Extending a lower bound as orbitals are added: one C–C σ and one π bond and one lone pair of difluoroacetylene

Difluoroacetylene (C₂F₂, SMILES FC#CF, with its heavy atoms numbered from the left). It lies in the xy plane. Bond lengths in Å: C2–C3 1.20. We keep 6 electrons in 5 localized RHF/6-31G orbitals, and freeze the other 24. Filled in the mean field: 1 = σ(C2–C3), 2 = p(F1), 3 = π(C2–C3). Empty: 4 = πx*(C2–C3), 5 = σ*(C2–C3).

Let a_p and b_p remove an up and a down electron from orbital p, and E_pq = a_p†a_q + b_p†b_q. Then H = Σ h_pq E_pq + ½ Σ (pq|rs) (E_pq E_rs − δ_qr E_ps) is defined by these rounded integrals, with h_pq = h_qp and (pq|rs) = (qp|rs) = (rs|pq). Any others are set to zero. That can drop small repulsion integrals, apart from their mean field, which we add to h. With that and the rounding, this H is only a model of the active space. Energies are in millihartree.
h11 = −3430, h22 = −2728, h33 = −2564, h44 = −2210, h55 = −1740, h12 = 19, h13 = 4, h14 = 59, h15 = −69, h23 = −90, h24 = 2, h25 = 10, h34 = −145, h35 = −25, h45 = 49
(11|11) = 753, (11|22) = 279, (11|33) = 550, (11|44) = 531, (11|55) = 708, (22|22) = 888, (22|33) = 279, (22|44) = 316, (22|55) = 298, (33|33) = 501, (33|44) = 495, (33|55) = 545, (44|44) = 513, (44|55) = 549, (55|55) = 718
(13|13) = 84, (14|14) = 33, (15|15) = 129, (23|23) = 5, (24|24) = 29, (25|25) = 4, (34|34) = 146, (35|35) = 32, (45|45) = 48
(11|12) = −2, (11|14) = −26, (11|23) = −5, (11|24) = 36, (11|25) = −12, (11|35) = 18, (22|13) = −2, (22|14) = −5, (22|15) = 35, (22|23) = 10, (22|24) = −112, (22|25) = 27, (22|34) = 73, (22|35) = −8, (22|45) = −29, (33|14) = 4, (33|23) = −3, (33|24) = 33, (33|25) = −9, (33|35) = 19, (44|24) = 28, (44|25) = −8, (44|35) = 9, (55|12) = −2, (55|14) = −23, (55|23) = −3, (55|24) = 36, (55|25) = −12, (55|35) = 12
(12|13) = −3, (12|14) = 4, (12|15) = −4, (12|34) = −4, (12|35) = 3, (13|15) = 15, (13|23) = 3, (13|24) = −3, (13|25) = 5, (13|34) = 33, (13|45) = 52, (14|23) = −2, (14|35) = 28, (15|23) = 14, (15|24) = −5, (15|34) = 101, (15|45) = −17, (23|34) = 23, (23|35) = −2, (23|45) = −3, (24|25) = −8, (24|34) = −10, (24|35) = 2, (24|45) = 2, (25|45) = 4, (34|45) = −10

We have numbered the empty orbitals roughly in order of falling occupation, from a preliminary diagonalization of the whole active space. We begin with orbitals 1 to 4, dropping every term of H that has another, and then bring back orbital 5. H, E₀, the operators and the sums over orbitals always refer to the orbitals kept so far.

E₀ is the lowest energy of this finite-basis H for 6 electrons with total spin 0. ⟨H⟩ is linear in the moments γ_pq = ⟨E_pq⟩ and Γ(pq|rs) = ⟨E_pq E_rs⟩ − δ_qr γ_ps, the spin-free one- and two-electron reduced density matrices (RDMs). As H is real, we can take the state to be real, with γ_pq = γ_qp and Γ(pq|rs) = Γ(rs|pq) = Γ(qp|sr). Minimizing ⟨H⟩ over all values of the moments that meet a chosen set of necessary conditions is a semidefinite program, and gives a lower bound (the variational 2-RDM method, or bootstrap).

Our operators are the excitations E_pq, the triplet excitations M_pq = √6 b_p†a_q, the singlet pairs S_pq = b_q a_p + b_p a_q, the triplet pairs T_pq = √6 a_q a_p, the hole pairs S† and T†, and c_p = √2 a_p and c†. The square roots only clear fractions. Averaging a state over all directions of its spin leaves γ and Γ unchanged, so we always do so, for trial states too. Then γ and Γ determine the averages of our operators' products. Normal ordering gives
⟨E_pq†E_rs⟩ = δ_pr γ_qs + Γ(qp|rs)
⟨M_pq†M_rs⟩ = 3δ_pr γ_qs − Γ(qp|rs) − 2Γ(qs|rp)
⟨S_pq†S_rs⟩ = Γ(pr|qs) + Γ(ps|qr)
⟨T_pq†T_rs⟩ = Γ(pr|qs) − Γ(ps|qr)
For holes, add 2δ_pq w_rs + 2δ_rs w_pq − δ_ps w_rq − δ_rq w_ps to each Γ(pq|rs), where w = δ − γ.

The N-representability conditions that we impose are:
- Sum rules, two for the number of electrons and one for the total spin: Σ γ_pp = 6, Σ_r Γ(pq|rr) = 5γ_pq and Σ_r Γ(pr|rq) = −γ_pq.
- Box bounds: 0 ≤ γ_pp ≤ 2, 0 ≤ Γ(pp|qq) ≤ 4, and any other γ is within ±1 and Γ within ±2.
- ⟨A†A⟩ ≥ 0 for each single operator A above.
- The square O†O has ⟨O†O⟩ ≥ 0 for every real combination O of the operators in a chosen basis, so that their moment matrix ⟨A†B⟩ is positive semidefinite. It has a block for each type of operator, and the constant 1 counts as type E. Complete blocks give the P (S, T), Q (S†, T†) and G (E, M) conditions. With only two holes, as at the start, Q alone would already be exact.

This H is small enough to diagonalize, so we do that first. To make a trial state, we take the main kets of the exact lowest state, and optimize and round their amplitudes. This trial state, which we don't normalize, gives an upper bound. In its kets, pq creates the singlet pair a_p†b_q† + a_q†b_p†, and pp creates a_p†b_p†.
ψ = 100|11 22 33⟩ − 17|11 22 44⟩ − 2|11 23 44⟩ − |11 33 44⟩
Its energy is U ≈ −11073.801, and its correlation energy, counted from its first ket, is 26. The orbitals hold 2.00, 2.00, 1.94 and 0.06 electrons. By the gap we mean U minus the lower bound, and by a gain or loss a rise or fall of the lower bound. We also solve with complete blocks beforehand, and use that bound and E₀ to judge our progress and decide when to stop.

We start with these operators in the basis:
Complete blocks: E, M, S, T
The bound is then −11075.508.

At each step we look for single operators or small groups that would rule out the current minimizer, and shortlist them, mainly by cheap estimates that use ψ. We try each candidate by solving again, and keep the one that raises the bound most per operator. Those that we show or work through are picked afterwards: the winner, and a sample that favours large gains and violations. Choices are made before rounding, and ties or very near ties are broken arbitrarily. Gains, losses and computed bounds follow from the rounded gaps, so a very small gain or loss shows as zero. Moments, matrix entries, weights and other diagnostics are each rounded from unrounded values, so they can disagree in the last digits, or show as zero when small. Numbers are computed in floating point unless they are called proved. Proved bounds are rounded outwards, and the windows between them come from the printed numbers, as do percentages. By the minimizer we mean the optimal moments, taken near their analytic centre if they aren't unique.

The dual solution is a certificate: it writes ⟨H⟩ as the bound plus nonnegative terms, such as weighted squares. A term's slack is its value in ψ, so the slacks add up to the gap and show where the bound, or ψ, falls short. In a tight certificate, an operator's square can therefore have a large weight only if the operator nearly annihilates ψ. A certificate's split into squares isn't unique, so squares that we quote in different places can come from different splits. If a square averages to −v at the minimizer, forcing it up to zero should raise the bound by about kv²/2, where k is its stiffness. A new operator often gains more than that, since it allows other squares too. One extra solve gives the stiffness of every square: 1/k = gᵀ(∇²Φ)⁻¹g, where g is the gradient of that average with respect to the independent moments, and Φ = −μ Σ log det is the interior-point solver's barrier, summed over the blocks and scalar inequalities, at the central path's point with μ = gap/200.

Step 1. The gap is 1.707. We try 22 candidates, and show 8.
Terms with most slack, taking at most one from each block: the square of M14 − 0.07 M13 − 0.06 M33 + 0.05 M24 + … with weight 113 has 0.46; the square of E14 + 0.21 E22 + 0.12 E33 − 0.66 + … with weight 284 has 0.41.
(a) The minimizer has Γ(34|34) = −0.337 (−0.330 in ψ; coefficient 146 in ⟨H⟩, counting every term with this moment). For A = S33† and B = S44†,
⟨A†A⟩ = 4 − 4γ33 + 2Γ(33|33) = 0.1161
⟨A†B⟩ = 2Γ(34|34) = −0.6738, ⟨B†B⟩ = 4 − 4γ44 + 2Γ(44|44) = 3.873
So O = A + 0.17B has ⟨O†O⟩ = −0.0011, against 0 in ψ.
Adding S33† and S44† would give the enlarged matrix the lowest eigenvalue −0.0011, whose eigenvector's square has stiffness 40000, which suggests a gain of 0.024. They gain 0.139.
(b) The minimizer has Γ(14|14) = −0.051 (0.00 in ψ; coefficient 33 in ⟨H⟩), Γ(13|13) = −0.009 (0.000 in ψ; coefficient 84 in ⟨H⟩), γ11 = 1.999, γ33 = 1.940, γ44 = 0.06, Γ(11|11) = 1.998, Γ(33|33) = 1.939, Γ(34|34) = −0.337 and Γ(44|44) = 0.06. For O = S11† + S33† + 0.2 S44†,
⟨O†O⟩ = [4 − 4γ11 + 2Γ(11|11)] + [4 − 4γ33 + 2Γ(33|33)] + 0.04[4 − 4γ44 + 2Γ(44|44)] + 4Γ(13|13) + 0.8Γ(14|14) + 0.8Γ(34|34) = 0.000 + 0.118 + 0.155 − 0.036 − 0.041 − 0.270 = −0.074, against 0.0035 in ψ.
Adding S11†, S33† and S44† would give eigenvalue −0.036 and stiffness 2200, so we expect 1.4. They gain 1.388.
Gains from other candidates: S11† and S23† → 0.036; S22† and S24† → 0.047; S22†, S33† and S44† → 0.486; S22† and S34† → 0.051; T12† and T13† → 0.047; T24† and T34† → 0.047.
We keep S11†, S33† and S44†. To see why S33† and S44† go together, note that S33†|11 22 44⟩ = S44†|11 22 33⟩. These kets have amplitudes −17 and 100 in ψ, so they cancel in S33† + 0.17 S44†. Its square averages to 0 in ψ, against 0.11 for S33† alone. The new certificate has S44† in the square of S33† + 0.21 S11† + 0.17 S44†, with weight 205, and its cross terms with S44† supply 142 of the coefficient 146 of Γ(34|34) in ⟨H⟩.

With 3 operators added, the gap is 0.319. We stop here, and accept this gap against the 0.248 that complete blocks would leave. We try removing each operator in turn, and drop 22 that add little. We keep these, with a gap of 0.328:
Block E: all but E11 and E41
Block M: all but M11, M12, M21 and M32
Block S†: S11†, S33†, S44†

The sum-of-squares certificate for the conditions that we chose, rounded to rational numbers and verified in exact arithmetic, proves E₀ ≥ −11074.130.

With the trial state, we have proved −11074.130 ≤ E₀ ≤ −11073.801, a window of 0.329, or 1.3% of ψ's correlation energy. Our earlier diagonalization gave E₀ ≈ −11074.050, so the lower bound is off by 0.080 and the upper by 0.249.

Now bring back orbital 5, σ*(C2–C3). That can lower E₀, so the last lower bound need not hold.

As before, we first diagonalize H, solve with complete blocks, and make a trial state:
ψ = 200|11 22 33⟩ − 32|11 22 44⟩ − 7|22 33 55⟩ − 4|11 23 44⟩ + 4|13 22 45⟩ − 4|15 22 34⟩ − 3|11 33 44⟩ − 2|11 22 55⟩ − 2|22 33 44⟩ + 2|22 44 55⟩
Its energy is U ≈ −11089.342, and its correlation energy, counted from its first ket, is 41. The orbitals hold 1.99, 2.00, 1.94, 0.06 and 0.01 electrons.

With the basis that we have, the bound is −14562.

No operator in the basis acts on the new orbital yet. So for as long as box bounds account for over 30% of the gap, we try whole classes of operators that do, and keep the class that gains most per operator if it closes at least a fifth of the gap. The gap is 3473.
The off-diagonal moments that lower the minimizer's energy most, relative to ψ, are Γ(15|43) = −2 (0.02 in ψ; coefficient 202 in ⟨H⟩), Γ(15|34) = −2 (−0.12 in ψ; coefficient 202 in ⟨H⟩), Γ(15|15) = −2 (−0.07 in ψ; coefficient 129 in ⟨H⟩) and Γ(13|54) = −2 (0.00 in ψ; coefficient 104 in ⟨H⟩).
add | gain
E15, E25, E35, E45 | 2838
E15, E25, E35, E45, E51, E52, E53, E54, E55 | 3454
E51, E52, E53, E54 | 2368
M15, M25, M35, M45 | 2564
M15, M25, M35, M45, M51, M52, M53, M54, M55 | 3311
M51, M52, M53, M54 | 2121
S15, S25, S35, S45, S55 | 139
S15†, S25†, S35†, S45†, S55† | 606
T15, T25, T35, T45 | 8
T15†, T25†, T35†, T45† | 8
We keep E15, E25, E35 and E45.

The gap is 635.
Off the diagonal, the energy is lowered most by Γ(15|15) = −2 (−0.07 in ψ; coefficient 129 in ⟨H⟩), Γ(14|35) = −2 (0.00 in ψ; coefficient 56 in ⟨H⟩), Γ(45|45) = −2 (0.00 in ψ; coefficient 48 in ⟨H⟩) and Γ(15|45) = 2 (0.00 in ψ; coefficient −34 in ⟨H⟩).
add | gain
E51, E52, E53, E54 | 608
E51, E52, E53, E54, E55 | 616
M15, M25, M35, M45 | 124
M15, M25, M35, M45, M51, M52, M53, M54, M55 | 622
M51, M52, M53, M54 | 117
S15, S25, S35, S45, S55 | 8
S15†, S25†, S35†, S45†, S55† | 332
T15, T25, T35, T45 | 8
T15†, T25†, T35†, T45† | 8
We keep E51, E52, E53 and E54.

The gap is 26.82.
Off the diagonal, the energy is lowered most by Γ(11|23) = 2 (0.01 in ψ; coefficient −10 in ⟨H⟩), Γ(15|15) = −0.17 (−0.07 in ψ; coefficient 129 in ⟨H⟩), Γ(14|35) = −0.19 (0.00 in ψ; coefficient 56 in ⟨H⟩) and Γ(15|34) = −0.17 (−0.12 in ψ; coefficient 202 in ⟨H⟩).
add | gain
E55 | 8.02
M15, M25, M35, M45 | 18.04
M15, M25, M35, M45, M51, M52, M53, M54, M55 | 23.58
M51, M52, M53, M54 | 5.00
S15, S25, S35, S45, S55 | 7.98
S15†, S25†, S35†, S45†, S55† | 13.43
T15, T25, T35, T45 | 7.85
T15†, T25†, T35†, T45† | 7.93
We keep E55, which counts the electrons in σ*(C2–C3).

Step 1. The gap is 18.80. We try 29 candidates.
Off the diagonal, the energy is lowered most by Γ(15|15) = −0.17 (−0.07 in ψ; coefficient 129 in ⟨H⟩), Γ(14|35) = −0.18 (0.00 in ψ; coefficient 56 in ⟨H⟩), Γ(15|34) = −0.17 (−0.12 in ψ; coefficient 202 in ⟨H⟩) and Γ(35|35) = −0.15 (−0.02 in ψ; coefficient 32 in ⟨H⟩).
As a check, we then solve for each operator not yet in block E, with these gains: E11 → 0.00; E41 → 3.67.
And for each not yet in block M: M11 → 0.02; M12 → 0.01; M15 → 9.79; M21 → 0.02; M25 → 0.19; M32 → 0.01; M35 → 1.18; M45 → 2.20; M51 → 2.10; M52 → 0.14; M53 → 0.48; M54 → 0.33; M55 → 0.02.
And for each not yet in block S†: S12† → 0.00; S13† → 0.01; S14† → 0.01; S15† → 0.00; S22† → 0.49; S23† → 0.04; S24† → 0.01; S25† → 0.01; S34† → 0.00; S35† → 0.03; S45† → 0.00; S55† → 5.38.
The best of these is also the best of our candidates. We keep M15, which moves an electron from σ*(C2–C3) to σ(C2–C3) and flips its spin. Since M15 takes an electron from the nearly empty σ*(C2–C3), it nearly annihilates ψ, and its square averages to only 0.010 there. The new certificate has M15 in the square of M15 + 0.47 M34 + 0.21 M24 − 0.1 M43 + …, with weight 133, and its cross terms with M15 supply 52 of the coefficient 56 of Γ(14|35) in ⟨H⟩.

Step 2. The gap is 9.01. We try 31 candidates.
Slack in each block or other part of the certificate, leaving out any that rounds to zero: box bounds 0.1, single operators 0.3, E 5.7, M 2.4, S† 0.5.
Terms with most slack: the square of E15 + 0.23 E34 + 0.1 E43 − 0.12 + … with weight 682 has 3.0; the square of M15 + 0.47 M34 + 0.2 M24 − 0.1 M43 + … with weight 133 has 1.6.
As a check, we then solve for each operator not yet in block E, with these gains: E11 → 0.00; E41 → 0.39.
And for each not yet in block M: M11 → 0.06; M12 → 0.00; M21 → 0.04; M25 → 0.09; M32 → 0.01; M35 → 0.14; M45 → 0.07; M51 → 4.50; M52 → 0.13; M53 → 0.11; M54 → 0.04; M55 → 0.06.
And for each not yet in block S†: S12† → 0.00; S13† → 0.00; S14† → 0.06; S15† → 0.00; S22† → 0.32; S23† → 0.00; S24† → 0.00; S25† → 0.00; S34† → 0.00; S35† → 0.01; S45† → 0.00; S55† → 2.43.
The best of these is also the best of our candidates. We keep M51, which moves an electron from σ(C2–C3) to σ*(C2–C3) and flips its spin. Note that M15|22 33 55⟩ = −M51|11 22 33⟩. These kets have amplitudes −7 and 200 in ψ, so they cancel in M15 − 0.035 M51. Its square averages to 0.0024 in ψ, against 0.010 for M15 alone. The new certificate has M51 in the square of M15 + 0.33 M34 + 0.12 M24 − 0.05 M51 + …, with weight 168, and its cross terms with M51 supply 51 of the coefficient 129 of Γ(15|15) in ⟨H⟩.

Step 3. The gap is 4.51. We try 27 candidates.
Slack by part: single operators 0.19, E 3.12, M 0.77, S† 0.43.
Terms with most slack: the square of E35 + 0.21 E24 − 0.16 E22 + 0.32 + … with weight 338 has 1.0; the square of S33† + 0.81 S11† + 0.2 S44† with weight 49 has 0.43.
Off the diagonal, the energy is lowered most by Γ(15|15) = −0.089 (−0.071 in ψ; coefficient 129 in ⟨H⟩), Γ(14|14) = −0.09 (−0.02 in ψ; coefficient 33 in ⟨H⟩) and Γ(35|35) = −0.09 (−0.02 in ψ; coefficient 32 in ⟨H⟩).
As a check, we then solve for each operator not yet in block E, with these gains: E11 → 0.00; E41 → 0.55.
And for each not yet in block M: M11 → 0.16; M12 → 0.01; M21 → 0.04; M25 → 0.12; M32 → 0.01; M35 → 0.19; M45 → 0.12; M52 → 0.15; M53 → 0.19; M54 → 0.01; M55 → 0.16.
And for each not yet in block S†: S12† → 0.00; S13† → 0.00; S14† → 0.05; S15† → 0.00; S22† → 0.30; S23† → 0.00; S24† → 0.00; S25† → 0.00; S34† → 0.00; S35† → 0.01; S45† → 0.00; S55† → 0.97.
The best of these is also the best of our candidates. We keep S55†, which puts a singlet pair into σ*(C2–C3). Note that S11†|22 33 55⟩ = S55†|11 22 33⟩. These kets have amplitudes −7 and 200 in ψ, so they cancel in S11† + 0.035 S55†. Its square averages to 0.00047 in ψ, against 0.0055 for S11† alone. The new certificate has S55† in the square of S11† + 0.99 S33† + 0.19 S44† + 0.07 S55†, with weight 41, and its cross terms with S55† supply 11 of the coefficient 32 of Γ(35|35) in ⟨H⟩.

Step 4. The gap is 3.54. We try 27 candidates, and show 9.
(a) The minimizer has γ44 = 0.061 (0.057 in ψ) and γ23 = 0.0085 (0.0068 in ψ; coefficient −180 in ⟨H⟩). For A = T34†, B = T15† and C = T24†,
⟨A†A⟩ = 6 − 3γ33 − 3γ44 + Γ(33|44) − Γ(34|43) = 0.0003
⟨A†B⟩ = Γ(13|54) − Γ(14|53) = −0.0048, ⟨B†B⟩ = 6 − 3γ11 − 3γ55 + Γ(11|55) − Γ(15|51) = 0.003
⟨A†C⟩ = −3γ23 + Γ(23|44) − Γ(24|43) = −0.0019, ⟨B†C⟩ = Γ(12|54) − Γ(14|52) = 0.000, ⟨C†C⟩ = 6 − 3γ22 − 3γ44 + Γ(22|44) − Γ(24|42) = 0
So O = A + 0.7B + 0.5C has ⟨O†O⟩ = −0.0069, against 0.0011 in ψ.
Adding T15†, T24† and T34† would give eigenvalue −0.0038 and stiffness 22000, so we expect 0.16. They gain 0.18.
(b) The minimizer has Γ(35|35) = −0.057 (−0.02 in ψ; coefficient 32 in ⟨H⟩), Γ(55|55) = 0.0018 (0.0028 in ψ), Γ(15|15) = −0.082 (−0.071 in ψ; coefficient 129 in ⟨H⟩), Γ(11|11) = 1.99, Γ(13|13) = 0.01 and Γ(33|33) = 1.94. For O = S55 + 0.04 S11 + 0.03 S33,
⟨O†O⟩ = 2Γ(55|55) + 0.0032Γ(11|11) + 0.0018Γ(33|33) + 0.16Γ(15|15) + 0.12Γ(35|35) + 0.0048Γ(13|13) = 0.0036 + 0.0064 + 0.0035 − 0.0131 − 0.0068 + 0.0000 = −0.0064, against 0.0017 in ψ.
Adding S11, S33 and S55 would give eigenvalue −0.0065 and stiffness 13000, so we expect 0.27. They gain 0.26.
(c) The minimizer has Γ(14|14) = −0.072 (−0.02 in ψ; coefficient 33 in ⟨H⟩), Γ(14|41) = −0.0599 (−0.056 in ψ; coefficient 33 in ⟨H⟩), γ11 = 1.99 and γ44 = 0.0605. For O = E14 + 0.04 E41,
⟨O†O⟩ = [γ44 + Γ(14|41)] + 0.0016[γ11 + Γ(14|41)] + 0.08Γ(14|14) = 0.0006 + 0.0031 − 0.0058 = −0.0021, against 0.0019 in ψ.
Adding E41 would give eigenvalue −0.0028 and stiffness 83000, so we expect 0.33. It gains 0.38.
Gains from other candidates: M12 → 0.01; M25 → 0.13; M35 → 0.22; M53 → 0.11; S22† → 0.37; T15† and T34† → 0.13.
We keep E41, which moves an electron from σ(C2–C3) to πx*(C2–C3).

Step 5. The gap is 3.16. We try 27 candidates, and show 12.
Terms with most slack: the square of E24 + 0.92 E35 − 0.74 E15 + 1.39 + … with weight 105 has 0.6; the square of M33 − 0.99 M14 − 0.67 M44 − 0.58 M24 + … with weight 3.9 has 0.17; the square of S33† + 0.88 S11† + 0.18 S44† + 0.07 S55† with weight 35 has 0.15.
(a) The minimizer has Γ(24|24) = −0.051 (−0.029 in ψ; coefficient 29 in ⟨H⟩) and Γ(23|23) = 0.001 (0.005 in ψ; coefficient 5 in ⟨H⟩). For A = S22†, B = S33† and C = S44†,
⟨A†A⟩ = 4 − 4γ22 + 2Γ(22|22) = 0
⟨A†B⟩ = 2Γ(23|23) = 0.001, ⟨B†B⟩ = 4 − 4γ33 + 2Γ(33|33) = 0.108
⟨A†C⟩ = 2Γ(24|24) = −0.102, ⟨B†C⟩ = 2Γ(34|34) = −0.62, ⟨C†C⟩ = 4 − 4γ44 + 2Γ(44|44) = 3.88
So O = A + 0.7B + 0.14C has ⟨O†O⟩ = −0.020, against 0.0009 in ψ.
Adding S22† would give eigenvalue −0.019 and stiffness 160, so we expect 0.03. It gains 0.37.
(b) The minimizer has Γ(44|44) = 0.061 (0.052 in ψ) and Γ(34|45) = 0.004 (0.000 in ψ; coefficient −20 in ⟨H⟩). For A = M35 and B = M44,
⟨A†A⟩ = 3γ55 − 2Γ(33|55) − Γ(35|53) = 0
⟨A†B⟩ = −2Γ(34|45) − Γ(35|44) = −0.010, ⟨B†B⟩ = 3γ44 − 3Γ(44|44) = 0.002
So O = A + 0.9B has ⟨O†O⟩ = −0.016, against 0.022 in ψ.
Adding M35 would give eigenvalue −0.016 and stiffness 810, so we expect 0.10. It gains 0.15.
(c) The minimizer has Γ(44|44) = 0.061 (0.052 in ψ) and Γ(11|44) = 0.115 (0.108 in ψ). For A = M44, B = M14 and C = M53,
⟨A†A⟩ = 3γ44 − 3Γ(44|44) = 0.0019
⟨A†B⟩ = −3Γ(14|44) = −0.0040, ⟨B†B⟩ = 3γ44 − 2Γ(11|44) − Γ(14|41) = 0.0125
⟨A†C⟩ = −2Γ(34|45) − Γ(35|44) = −0.010, ⟨B†C⟩ = −Γ(14|35) − 2Γ(15|34) = 0.233, ⟨C†C⟩ = 3γ33 − 2Γ(33|55) − Γ(35|53) = 5.80
So O = A + 0.8B − 0.03C has ⟨O†O⟩ = −0.0019, against 0.015 in ψ.
Adding M53 would give eigenvalue −0.0045 and stiffness 5200, so we expect 0.05. It gains 0.04.
Gains from other candidates: M25 → 0.15; M25, M35 and M53 → 0.50; M45 → 0.08; M52 → 0.12; S11, S33 and S55 → 0.22; S33, S44 and S55 → 0.12; S14† → 0.01; S23† → 0.02; T24† and T34† → 0.05.
We keep S22†, which puts a singlet pair into p(F1). Note that S22†|11 33 44⟩ = S44†|11 22 33⟩. These kets have amplitudes −3 and 200 in ψ, so they cancel in S22† + 0.015 S44†. Its square averages to 0.0000012 in ψ, against 0.00087 for S22† alone. The new certificate has S22† in the square of S22† + 0.018 S44† + …, with weight 196, and its cross terms with S22† supply 14 of the coefficient 29 of Γ(24|24) in ⟨H⟩.

Step 6. The gap is 2.794. We try 27 candidates, and show 7.
Off the diagonal, the energy is lowered most by Γ(15|15) = −0.084 (−0.071 in ψ; coefficient 129 in ⟨H⟩), Γ(35|35) = −0.07 (−0.02 in ψ; coefficient 32 in ⟨H⟩) and γ14 = −0.010 (0.000 in ψ; coefficient 118 in ⟨H⟩).
add | lowest eigenvector of the enlarged matrix | eigenvalue −v | eigenvector's square in ψ | k | kv²/2 | gain
M35 | 0.9 M35 + 0.4 M44 − 0.3 M33 + 0.1 M14 + … | −0.016 | 0.0069 | 870 | 0.11 | 0.147
M35, M53 | 0.8 M35 + 0.4 M14 + 0.3 M44 − 0.2 M33 + … | −0.024 | 0.0058 | 1100 | 0.32 | 0.351
M52 | M24 + 0.2 M22 − 0.1 M33 + 0.019 M52 + … | −0.0021 | 0.0025 | 29000 | 0.064 | 0.113
S11, S33, S55 | S55 + 0.04 S11 + 0.03 S33 | −0.0064 | 0.0024 | 12000 | 0.25 | 0.236
S23† | 0.8 S23† − 0.6 S22† + 0.2 S33† + 0.1 S11† + … | −0.0011 | 0.00003 | 23000 | 0.014 | 0.017
S34† | 0.8 S22† + 0.6 S34† + 0.07 S11† + … | −0.0027 | 0.0025 | 2600 | 0.009 | 0.022
S45† | S22† − 0.04 S45† + … | −0.0032 | 0.0032 | 17000 | 0.087 | 0.222
We keep S45†, which puts a singlet pair into πx*(C2–C3) and σ*(C2–C3). The new certificate has S45† in the square of S22† − 0.014 S45† + …, with weight 208, and its cross terms with S45† supply −11 of the coefficient −16 of Γ(24|25) in ⟨H⟩.

Step 7. The gap is 2.572. We try 26 candidates, and show 8.
(a) The minimizer has Γ(33|55) = 0.015 (0.009 in ψ) and Γ(35|35) = −0.07 (−0.02 in ψ; coefficient 32 in ⟨H⟩). For A = M35, B = M41 and C = M53,
⟨A†A⟩ = 3γ55 − 2Γ(33|55) − Γ(35|53) = 0
⟨A†B⟩ = −Γ(14|35) − 2Γ(15|34) = 0.23, ⟨B†B⟩ = 3γ11 − 2Γ(11|44) − Γ(14|41) = 5.80
⟨A†C⟩ = −3Γ(35|35) = 0.20, ⟨B†C⟩ = −2Γ(13|54) − Γ(14|53) = 0.01, ⟨C†C⟩ = 3γ33 − 2Γ(33|55) − Γ(35|53) = 5.80
So O = A − 0.04B − 0.03C has ⟨O†O⟩ = −0.016, against 0.0027 in ψ.
Adding M35 and M53 would give eigenvalue −0.024 and stiffness 1100, so we expect 0.32. They gain 0.331, and separately they gain 0.135 and 0.052.
(b) The minimizer has Γ(33|55) = 0.015 (0.009 in ψ). For A = M35 and B = M41,
⟨A†A⟩ = 3γ55 − 2Γ(33|55) − Γ(35|53) = 0
⟨A†B⟩ = −Γ(14|35) − 2Γ(15|34) = 0.23, ⟨B†B⟩ = 3γ11 − 2Γ(11|44) − Γ(14|41) = 5.80
So O = A − 0.04B has ⟨O†O⟩ = −0.0091, against 0.0010 in ψ.
Adding M35 would give eigenvalue −0.016 and stiffness 870, so we expect 0.11. It gains 0.135.
(c) For A = S13† and B = S45†,
⟨A†A⟩ = 2 − γ11 − γ33 + Γ(11|33) + Γ(13|31) = 0.0017
⟨A†B⟩ = Γ(14|35) + Γ(15|34) = −0.110, ⟨B†B⟩ = 2 − γ44 − γ55 + Γ(44|55) + Γ(45|54) = 1.94
So O = A + 0.06B has ⟨O†O⟩ = −0.0045, against 0.00008 in ψ.
Adding S13† would give eigenvalue −0.0048 and stiffness 8500, so we expect 0.10. It gains 0.082.
Gains from other candidates: S11, S33 and S55 → 0.211; S14† → 0.009; S23† → 0.033; S34† → 0.018; T15† and T34† → 0.035.
We keep M35 and M53. Note that M14|13 22 45⟩ = M53|11 22 33⟩ and M14|15 22 34⟩ = −M53|11 22 33⟩. In ψ, |13 22 45⟩, |15 22 34⟩ and |11 22 33⟩ have amplitudes 4, −4 and 200, so they cancel in M14 − 0.04 M53. Its square averages to 0.0010 in ψ, against 0.010 for M14 alone. The new certificate has M53 in the square of M35 + 0.72 M14 − 0.27 M22 − 0.05 M53 + …, with weight 18, and its cross terms with M53 supply 5.7 of the coefficient 32 of Γ(35|35) in ⟨H⟩.

Step 8. The gap is 2.241. We try 23 candidates, and show 6.
Slack by part: single operators 0.09, E 1.77, M 0.19, S† 0.19.
Terms with most slack: the square of E13 + 0.51 E45 + 0.33 E54 − 0.25 E34 + … with weight 246 has 0.5; the square of S22† + 0.65 S33† + 0.54 S11† + 0.13 S44† + … with weight 60 has 0.12.
add | eigenvector | −v | in ψ | k | kv²/2 | gain
M25 | 0.8 M25 − 0.3 M35 − 0.3 M24 − 0.3 M22 + … | −0.0023 | 0.0012 | 3300 | 0.009 | 0.018
S11, S33, S55 | S55 + 0.04 S11 + 0.03 S33 | −0.0040 | 0.0013 | 23000 | 0.18 | 0.151
S12† | 0.7 S12† − 0.5 S11† − 0.5 S33† − 0.09 S44† + … | −0.0011 | 0.00087 | 3900 | 0.002 | 0.003
S14† | 0.7 S14† − 0.6 S11† − 0.2 S33† − 0.07 S22† + … | −0.0029 | 0.0026 | 11000 | 0.046 | 0.078
S35† | S22† + 0.3 S33† − 0.08 S35† + 0.07 S11† + … | −0.00033 | 0.00092 | 43000 | 0.002 | 0.010
T15†, T34† | 0.8 T34† + 0.6 T15† | −0.0025 | 0.00073 | 64000 | 0.20 | 0.194
We keep T15† and T34†. Since T15† puts an electron into the nearly full σ(C2–C3), it nearly annihilates ψ, and its square averages to only 0.0029 there. The new certificate has T15† in the square of T34† + 0.66 T15†, with weight 99.

With 19 operators added, the gap is 2.047. We stop here, and accept this gap against the 0.967 that complete blocks would leave. We try removing each operator in turn, and drop E52, M13, M31 and M44, which add little. The gap is then 2.084.

The sum-of-squares certificate for the conditions that we chose, rounded to rational numbers and verified in exact arithmetic, proves E₀ ≥ −11091.427. These are some of its main squares:
weight | operator | slack
677 | E15 + 0.21 E34 + 0.09 E43 − 0.13 + … | 0.26
215 | E34 + 0.16 E43 + 0.09 E23 − 0.12 + … | 0.21
198 | E22 + 0.83 E44 + 0.82 E33 − 3.64 + … | 0.15
167 | M15 + 0.28 M34 + 0.17 M24 + 0.1 M22 + … | 0.07
43 | S33† + 0.72 S11† + 0.18 S44† + 0.05 S55† + … | 0.09

With the trial state, we have proved −11091.427 ≤ E₀ ≤ −11089.341, a window of 2.086, or 5.1% of ψ's correlation energy. Our earlier diagonalization gave E₀ ≈ −11089.643, so the lower bound is off by 1.784 and the upper by 0.302.

Here is a summary, with the gaps that complete blocks would leave, alone and with the T1 and T2 conditions (⟨O†O + OO†⟩ ≥ 0 for every cubic O):
orbitals | operators kept | gap | with P, Q and G | with T1 and T2 too
4 | 30 | 0.328 | 0.248 | 0.248
5 | 45 | 2.084 | 0.967 | 0.301